Testing a local energy with a kink for a quadratic-plus-sextic potential on the line

(a) A particle on the line has H = −d²/dx² + V with V = 2x⁶ + 4x² (ħ²/2m = 1). E₀ is its lowest energy. It is claimed that ξ = exp(|x| − 2x² + 4|x|³/9) has Hξ/ξ ≥ C = 3 for x ≠ 0, and hence that E₀ ≥ C. Check the argument and its conclusion.
(b) As in (a), with V = 4x⁶ + 4x², ξ = exp(|x| − 33x²/16 + |x|³/3) and C = 25/8.
(c) As in (a), with V = 9x⁶ + 4x², ξ = exp(|x| − 9x²/4 + |x|³/3) and C = 2621/810.

Bounds are rounded outwards (lower ones down, upper ones up). Gaps and percentages come from the rounded numbers as printed.

(a) The ground state has no node, so work among even states. By symmetry all formulas are written for x > 0.

With W = −ξ′/ξ = −4x²/3 + 4x − 1 and U = V + W′ − W²,
  W′ = 4 − 8x/3 and W² = 16x⁴/9 − 32x³/3 + 56x²/3 − 8x + 1
  U = 2x⁶ − 16x⁴/9 + 32x³/3 − 44x²/3 + 16x/3 + 3
  U − 3 = 2x⁶ − 16x⁴/9 + 32x³/3 − 44x²/3 + 16x/3 = x(x − 2/3)²(2x³ + 8x²/3 + 8x/9 + 287/54) + (289/54)x(x − 38/51)² ≥ 0
so the premise is right. But W jumps from 1 to −1 at the origin, which adds −2δ(x) to U. The argument proves only H + 2δ(x) ≥ 3.

The state ψ = e^(−ax²/2) has ⟨xⁿ⁺²⟩/⟨xⁿ⟩ = (n + 1)/(2a), and kinetic energy a/2. So ⟨H⟩ = a/2 + 15/(4a³) + 2/a, which has a minimum near a = 2.67, and a = 3 gives E₀ ≤ 3/2 + 5/36 + 2/3 = 83/36 < 2.306. That is less than C, so the conclusion is false.

A valid lower bound. For real W(x), integrating ‖ψ′ + Wψ‖² by parts gives H = A†A + U, with A = d/dx + W and U = V + W′ − W² (W(0) = 0 leaves no boundary term). As A†A ≥ 0, E₀ ≥ inf U, and a number lies under U if the difference can be written with no negative term. With W = bx³ + ax, U = (2 − b²)x⁶ − 2abx⁴ + (−a² + 3b + 4)x² + a, and inf U is largest near a = 2.19 and b = 0.485. For W = 9x³/16 + 35x/16,
  W′ = 27x²/16 + 35/16 and W² = 81x⁶/256 + 315x⁴/128 + 1225x²/256
  U = 431x⁶/256 − 315x⁴/128 + 231x²/256 + 35/16
  U − 35/16 = 431x⁶/256 − 315x⁴/128 + 231x²/256 = (4725/2816)x²(x² − 11/15)² + x⁶/176 ≥ 0
so E₀ ≥ 35/16 > 2.187.

So 2.187 ≤ E₀ ≤ 2.306, a gap of 5.3% of the zero-point energy. Numerically (uncertified) E₀ ≈ 2.2548. On the same scale the lower bound misses it by 3.0%, and the upper by 2.3%. C = 3 lies above the numerical E₀ by 33% of that scale.

(b) With W = −ξ′/ξ = −x² + 33x/8 − 1 and U = V + W′ − W²,
  W′ = 33/8 − 2x and W² = x⁴ − 33x³/4 + 1217x²/64 − 33x/4 + 1
  U = 4x⁶ − x⁴ + 33x³/4 − 961x²/64 + 25x/4 + 25/8
  U − 25/8 = 4x⁶ − x⁴ + 33x³/4 − 961x²/64 + 25x/4 = x(x − 3/4)²(4x³ + 6x² + 23x/4 + 11/2) + 8x(x − 5/8)² + x/32 ≥ 0
so the premise is right. But W jumps from 1 to −1 at the origin, which adds −2δ(x) to U. The argument proves only H + 2δ(x) ≥ 25/8.

The state ψ = e^(−ax²/2) has ⟨xⁿ⁺²⟩/⟨xⁿ⟩ = (n + 1)/(2a), and kinetic energy a/2. So ⟨H⟩ = a/2 + 15/(2a³) + 2/a, which has a minimum near a = 3.00, and a = 3 gives E₀ ≤ 3/2 + 5/18 + 2/3 = 22/9 < 2.445. That is less than C, so the conclusion is false.

A valid lower bound. With W = bx³ + ax, U = (4 − b²)x⁶ − 2abx⁴ + (−a² + 3b + 4)x² + a, and inf U is largest near a = 2.32 and b = 0.792. For W = 7x³/8 + 37x/16,
  W′ = 21x²/8 + 37/16 and W² = 49x⁶/64 + 259x⁴/64 + 1369x²/256
  U = 207x⁶/64 − 259x⁴/64 + 327x²/256 + 37/16
  U − 37/16 = 207x⁶/64 − 259x⁴/64 + 327x²/256 = (207/64)x²(x² − 259/414)² + 19x²/1656 ≥ 0
so E₀ ≥ 37/16 > 2.312.

So 2.312 ≤ E₀ ≤ 2.445, a gap of 5.5% of the zero-point energy. Numerically (uncertified) E₀ ≈ 2.4002. On the same scale the lower bound misses it by 3.7%, and the upper by 1.9%. C = 3.125 lies above the numerical E₀ by 30% of that scale.

(c) With W = −ξ′/ξ = −x² + 9x/2 − 1 and U = V + W′ − W²,
  W′ = 9/2 − 2x and W² = x⁴ − 9x³ + 89x²/4 − 9x + 1
  U = 9x⁶ − x⁴ + 9x³ − 73x²/4 + 7x + 7/2
  U − 2621/810 = 9x⁶ − x⁴ + 9x³ − 73x²/4 + 7x + 107/405 = (x − 2/3)²(9x⁴ + 57x³/5 + 51x²/5 + 263x/15 + 107/180) + 3x⁵/5 ≥ 0
so the premise is right. But W jumps from 1 to −1 at the origin, which adds −2δ(x) to U. The argument proves only H + 2δ(x) ≥ 2621/810.

The state ψ = e^(−ax²/2) has ⟨xⁿ⁺²⟩/⟨xⁿ⟩ = (n + 1)/(2a), and kinetic energy a/2. So ⟨H⟩ = a/2 + 135/(8a³) + 2/a, which has a minimum near a = 3.50, and a = 4 gives E₀ ≤ 2 + 135/512 + 1/2 = 1415/512 < 2.764. That is less than C, so the conclusion is false.

A valid lower bound. With W = kx³ + bx² + ax, U = (9 − k²)x⁶ − 2bkx⁵ − (2ak + b²)x⁴ − 2abx³ + (−a² + 3k + 4)x² + 2bx + a, and inf U is largest near a = 2.71, b = −0.599 and k = 2.03. For W = 2x³ − 9x²/16 + 43x/16,
  W′ = 6x² − 9x/8 + 43/16 and W² = 4x⁶ − 9x⁵/4 + 2833x⁴/256 − 387x³/128 + 1849x²/256
  U = 5x⁶ + 9x⁵/4 − 2833x⁴/256 + 387x³/128 + 711x²/256 − 9x/8 + 43/16
  U − 103/40 = (x − 3/4)²[(x − 1/5)²(5x² + 47x/4 + 5) + 41x²/240 + 19x/300] + 289x⁴/3840 + 23x³/1920 ≥ 0
so E₀ ≥ 103/40 = 2.575.

So 2.575 ≤ E₀ ≤ 2.764, a gap of 7.2% of the zero-point energy. Numerically (uncertified) E₀ ≈ 2.6427. On the same scale the lower bound misses it by 2.6%, and the upper by 4.6%. C ≈ 3.2358 lies above the numerical E₀ by 22% of that scale.